A lower bound worked in full for HSiP⁺, (3e, 4o)

The model geometry is linear, with these bond lengths in Å: Si–P 2.03; Si–H 1.49. H is the Coulomb Hamiltonian of 3 electrons in the 4 natural orbitals of a ²B₁ CASSCF/cc-pVTZ solution, with 13 inner orbitals (9 a₁, 2 b₁, 2 b₂) kept full.

Orbitals (C2v labels; main atomic weights):
1 (b₂): π(Si–P); P 3p 59%, Si 3p 39%
2 (b₁): π(Si–P); P 3p 67%, Si 3p 30%
3 (b₂): π*(Si–P); Si 3p 58%, P 3p 40%
4 (b₁): π*(Si–P); Si 3p 64%, P 3p 32%

With E_pq = Σ_σ a†_pσ a_qσ, and leaving out the constant energy of the nuclei and inner orbitals, H = Σ h_pq E_pq + ½ Σ (pq|rs)(E_pq E_rs − δ_qr E_ps). The integrals below, rounded to whole millihartrees (mEh), define this finite model, whose lower bounds say nothing about the continuum. Those not related to them by permutation symmetry are zero.
h₁₁ = −1231, h₂₂ = −1244, h₃₃ = −1014, h₄₄ = −1003, h₁₃ = 64, h₂₄ = 42
(11|11) = 350, (22|22) = 368, (33|33) = 340, (44|44) = 343, (11|22) = 325, (11|33) = 332, (11|44) = 306, (22|33) = 307, (22|44) = 331, (33|44) = 312
(12|12) = 16, (13|13) = 92, (14|14) = 11, (23|23) = 10, (24|24) = 84, (34|34) = 16
(11|13) = −27, (11|24) = −21, (12|14) = −2, (12|23) = −4, (12|34) = 13, (13|22) = −35, (13|24) = 69, (13|33) = −5, (13|44) = 3, (14|23) = 10, (14|34) = 2, (22|24) = −38, (23|34) = −1, (24|33) = −6, (24|44) = 6

Enclose its lowest doublet energy E by a trial state and a certificate short enough to check.

Energy bounds are rounded outwards (lower ones down, upper ones up), and floors on eigenvalues and the certificate's constant are rounded down. Gaps come from the printed energies.

The determinant Φ with occupations |2100⟩ has E₀ = 2h₁₁ + h₂₂ + (11|11) + 2(11|22) − (12|12) = −2722. These orthogonal functions have its spin:
E₃₁²Φ/2, with coupling to Φ (13|13) = 92, lies −2h₁₁ + 2h₃₃ − (11|11) + (33|33) − 2(11|22) + 2(22|33) + (12|12) − (23|23) = 394 above it
E₃₁E₄₂Φ, with squared norm 2 and coupling to Φ 2(13|24) − (14|23) = 128
On Φ and these, H − E₀ has the lower triangle [0; 92, 394; 128, 125, 1005]. The coefficients 1, −0.19, −0.1 give E ≤ −2722 − 31.5366/1.0561 ≤ −2751.86. Full CI, which is numerically exact, gives E ≤ −2753.485, so the correlation energy E₀ − E is 31.485 mEh.

On 3 electrons, H is a sum over pairs of K = (h + h′)/2 + v, where h and h′ act on the pair's two electrons and v is their repulsion. A doublet has on average 1.5 singlet and 1.5 triplet pairs. Each costs at least K's lowest eigenvalue for its spin (the D condition). The normalized pair 11 has 2×(−1231)/2 + 350 = −881.0, and 12 has (−1231 − 1244)/2 + 325 ± 16. Here are K's blocks, as rounded lower triangles, each with a floor on its eigenvalues that was proved by exact elimination.
Singlet 11, 13, 22, 24, 33, 44: [−881.0; 7.1, −698.5; 16.0, −5.7, −876.0; −2.8, 23.0, −24.0, −708.5; 92.0, 38.2, 10.0, −1.4, −674.0; 11.0, 2.8, 84.0, 38.2, 16.0, −660.0] ≥ −922.9
Singlet 12, 14, 23, 34: [−896.5; −2.0, −800.0; −7.0, 82.0, −812.0; 79.0, 37.0, 14.0, −680.5] ≥ −923.9
Triplet 12, 14, 23, 34: [−928.5; 2.0, −822.0; −1.0, −56.0, −832.0; 59.0, 33.0, −16.0, −712.5] ≥ −943.9
Triplet 13, 24: [−882.5; 3.0, −876.5] ≥ −883.8
So E ≥ −1.5×923.9 − 1.5×943.9 = −2801.7, a gap of 153% of the correlation energy.

Holes give the Q condition. The full shell has the Fock elements F₁₁ = −1231 + 350 + 2×325 − 16 + 2×332 − 92 + 2×306 − 11 = 926, F₂₂ = −1244 + 368 + 2×325 − 16 + 2×307 − 10 + 2×331 − 84 = 940, F₃₃ = −1014 + 340 + 2×332 − 92 + 2×307 − 10 + 2×312 − 16 = 1110, F₄₄ = −1003 + 343 + 2×306 − 11 + 2×331 − 84 + 2×312 − 16 = 1127, F₁₃ = −30 and F₂₄ = −41, and the energy tr(h + F) = −389. Its 5 holes have −F for h and the same repulsion, and form 4 singlet and 6 triplet pairs.
Singlet 11, 13, 22, 24, 33, 44: [−113.0; −27.6, −85.0; 16.0, −5.7, −102.0; −2.8, 23.0, −39.2, −101.8; 92.0, 3.5, 10.0, −1.4, −215.0; 11.0, 2.8, 84.0, 23.0, 16.0, −220.5] ≥ −278.7
Singlet 12, 14, 23, 34: [−125.5; −12.8, −196.3; −31.5, 82.0, −195.5; 79.0, 12.5, 3.3, −231.3] ≥ −279.3
Triplet 12, 14, 23, 34: [−157.5; −8.8, −218.3; 23.5, −56.0, −215.5; 59.0, 8.5, −5.3, −263.3] ≥ −292.5
Triplet 13, 24: [−269.0; 3.0, −269.8] ≥ −272.5
So E ≥ −389 − 4×279.3 − 6×292.5 = −3261.2, a gap of 1613%.

Subtracting squares first does better. Let γ_pq = ⟨E_pq⟩ and Γ_pq,rs = Σ_στ ⟨a†_pσ a†_qτ a_sτ a_rσ⟩ = Γ_qp,sr = Γ_rs,pq in a real state, so that ⟨H⟩ = Σ h_pq γ_pq + ½ Σ (pr|qs) Γ_pq,rs. ‖B‖² is ⟨B†B⟩ summed over any spin components, P†_pq = a†_p↑a†_q↓ + a†_q↑a†_p↓ (one term if p = q), and σ_pq = a†_p σ a_q with Pauli's matrices.
s₁ = ‖E₁₃ + 0.67E₂₄ + 0.27E₃₁ + 0.27E₄₂‖² = 0.0729γ₁₁ + 0.0729γ₂₂ + γ₃₃ + 0.4489γ₄₄ + 1.0729Γ₁₃,₃₁ + 0.5218Γ₂₄,₄₂ + 0.54Γ₁₁,₃₃ + 0.9018Γ₁₂,₃₄ + 1.4858Γ₁₄,₃₂ + 0.3618Γ₂₂,₄₄
s₂ = ‖P†₂₂ + 0.57P†₁₁ + 0.12P†₄₄ + 0.09P†₃₃‖² = 1.3474 − 0.3249γ₁₁ − γ₂₂ − 0.0081γ₃₃ − 0.0144γ₄₄ + 0.16245Γ₁₁,₁₁ + 0.5Γ₂₂,₂₂ + 0.00405Γ₃₃,₃₃ + 0.0072Γ₄₄,₄₄ + 0.57Γ₁₁,₂₂ + 0.0513Γ₁₁,₃₃ + 0.0684Γ₁₁,₄₄ + 0.09Γ₂₂,₃₃ + 0.12Γ₂₂,₄₄ + 0.0108Γ₃₃,₄₄
s₃ = ‖σ₄₄ + 0.81σ₃₃ − 0.73σ₂₄ − 0.2σ₁₃‖² = 2.0883γ₃₃ + 4.5987γ₄₄ − 0.08Γ₁₃,₁₃ − 0.04Γ₁₃,₃₁ − 1.0658Γ₂₄,₂₄ − 0.5329Γ₂₄,₄₂ − 1.9683Γ₃₃,₃₃ − 1.62Γ₃₄,₃₄ − 3.24Γ₃₄,₄₃ − 3Γ₄₄,₄₄ + 0.972Γ₁₃,₃₃ − 0.584Γ₁₄,₂₃ − 0.292Γ₁₄,₃₂ + 0.4Γ₁₄,₃₄ + 0.8Γ₁₄,₄₃ + 2.3652Γ₂₃,₃₄ + 1.1826Γ₂₃,₄₃ + 4.38Γ₂₄,₄₄
s₄ = ‖E₂₄ + 0.2E₃₁ + 0.15E₄₂ − 0.13E₂₂‖² = 0.04γ₁₁ + 0.0394γ₂₂ + γ₄₄ − 0.26γ₂₄ + 0.04Γ₁₃,₃₁ + 0.0169Γ₂₂,₂₂ + 1.0225Γ₂₄,₄₂ − 0.052Γ₁₂,₃₂ + 0.4Γ₁₂,₃₄ + 0.06Γ₁₄,₃₂ − 0.299Γ₂₂,₂₄ + 0.3Γ₂₂,₄₄

In ⟨H⟩ − 105s₁ − 21.1s₂ − 8s₃ − 21.4s₄, these coefficients change:
constant: −1.3474×21.1 ≥ −28.44
γ₁₁: −1231 − 0.0729×105 + 0.3249×21.1 − 0.04×21.4 ≈ −1232.66
γ₂₂: −1244 − 0.0729×105 + 21.1 − 0.0394×21.4 ≈ −1231.4
γ₃₃: −1014 − 105 + 0.0081×21.1 − 2.0883×8 ≈ −1135.54
γ₄₄: −1003 − 0.4489×105 + 0.0144×21.1 − 4.5987×8 − 21.4 ≈ −1108.02
γ₂₄: 84 + 0.26×21.4 ≈ 89.56
Γ₁₁,₁₁: 175 − 0.16245×21.1 ≈ 171.57
Γ₁₃,₁₃: 332 + 0.08×8 = 332.64
Γ₁₃,₃₁: 92 − 1.0729×105 + 0.04×8 − 0.04×21.4 ≈ −21.19
Γ₂₂,₂₂: 184 − 0.5×21.1 − 0.0169×21.4 ≈ 173.09
Γ₂₄,₂₄: 331 + 1.0658×8 ≈ 339.53
Γ₂₄,₄₂: 84 − 0.5218×105 + 0.5329×8 − 1.0225×21.4 ≈ 11.59
Γ₃₃,₃₃: 170 − 0.00405×21.1 + 1.9683×8 ≈ 185.66
Γ₃₄,₃₄: 312 + 1.62×8 = 324.96
Γ₃₄,₄₃: 16 + 3.24×8 = 41.92
Γ₄₄,₄₄: 171.5 − 0.0072×21.1 + 3×8 ≈ 195.35
Γ₁₁,₂₂: 16 − 0.57×21.1 ≈ 3.97
Γ₁₁,₃₃: 92 − 0.54×105 − 0.0513×21.1 ≈ 34.22
Γ₁₁,₄₄: 11 − 0.0684×21.1 ≈ 9.56
Γ₁₂,₃₂: −70 + 0.052×21.4 ≈ −68.89
Γ₁₂,₃₄: 138 − 0.9018×105 − 0.4×21.4 ≈ 34.75
Γ₁₃,₃₃: −10 − 0.972×8 ≈ −17.78
Γ₁₄,₂₃: 26 + 0.584×8 ≈ 30.67
Γ₁₄,₃₂: 138 − 1.4858×105 + 0.292×8 − 0.06×21.4 ≈ −16.96
Γ₁₄,₃₄: 6 − 0.4×8 = 2.8
Γ₁₄,₄₃: 4 − 0.8×8 = −2.4
Γ₂₂,₂₄: −76 + 0.299×21.4 ≈ −69.6
Γ₂₂,₃₃: 10 − 0.09×21.1 ≈ 8.1
Γ₂₂,₄₄: 84 − 0.3618×105 − 0.12×21.1 − 0.3×21.4 ≈ 37.06
Γ₂₃,₃₄: −2 − 2.3652×8 ≈ −20.92
Γ₂₃,₄₃: −12 − 1.1826×8 ≈ −21.46
Γ₂₄,₄₄: 12 − 4.38×8 = −23.04
Γ₃₃,₄₄: 16 − 0.0108×21.1 ≈ 15.77
Sharing each, unrounded, among its equal moments gives new integrals, and a new K.
Singlet 11, 13, 22, 24, 33, 44: [−889.51; 7.07, −872.65; 3.97, −5.66, −885.22; −2.83, 23.00, −17.55, −818.59; 34.22, 32.69, 8.10, −1.41, −764.21; 9.56, 2.83, 37.06, 15.37, 15.77, −717.32] ≥ −898.55
Singlet 12, 14, 23, 34: [−891.03; −0.61, −853.34; −6.44, 6.86, −866.47; 27.38, 32.20, 1.20, −754.90] ≥ −898.44
Triplet 12, 14, 23, 34: [−923.03; 3.39, −875.34; −1.56, 23.81, −886.47; 7.38, 34.60, −22.12, −838.74] ≥ −923.69
Triplet 13, 24: [−830.26; 3.00, −841.78] ≥ −842.52
So E ≥ −28.44 − 1.5×898.55 − 1.5×923.69 = −2761.80, a gap of 26%, and with the short trial state −2761.80 ≤ E ≤ −2751.86.

What each square buys, with the weights optimized afresh each time:
square | E ≥ with those up to it | E ≥ with all but it
s₁ | −2776.3 | −2796.3
s₂ | −2766.8 | −2773.3
s₃ | −2764.1 | −2766.0
s₄ | −2761.8 | −2764.1

A semidefinite program over all squares of aa, a†a† and a†a (DQG) certifies −2757.28 (a gap of 12%, in 0.03 s). Adding T1 and T2′, the sums of two squares of cubic operators whose three-electron terms cancel, gives −2754.317 (a gap of 2.6%, in 0.08 s).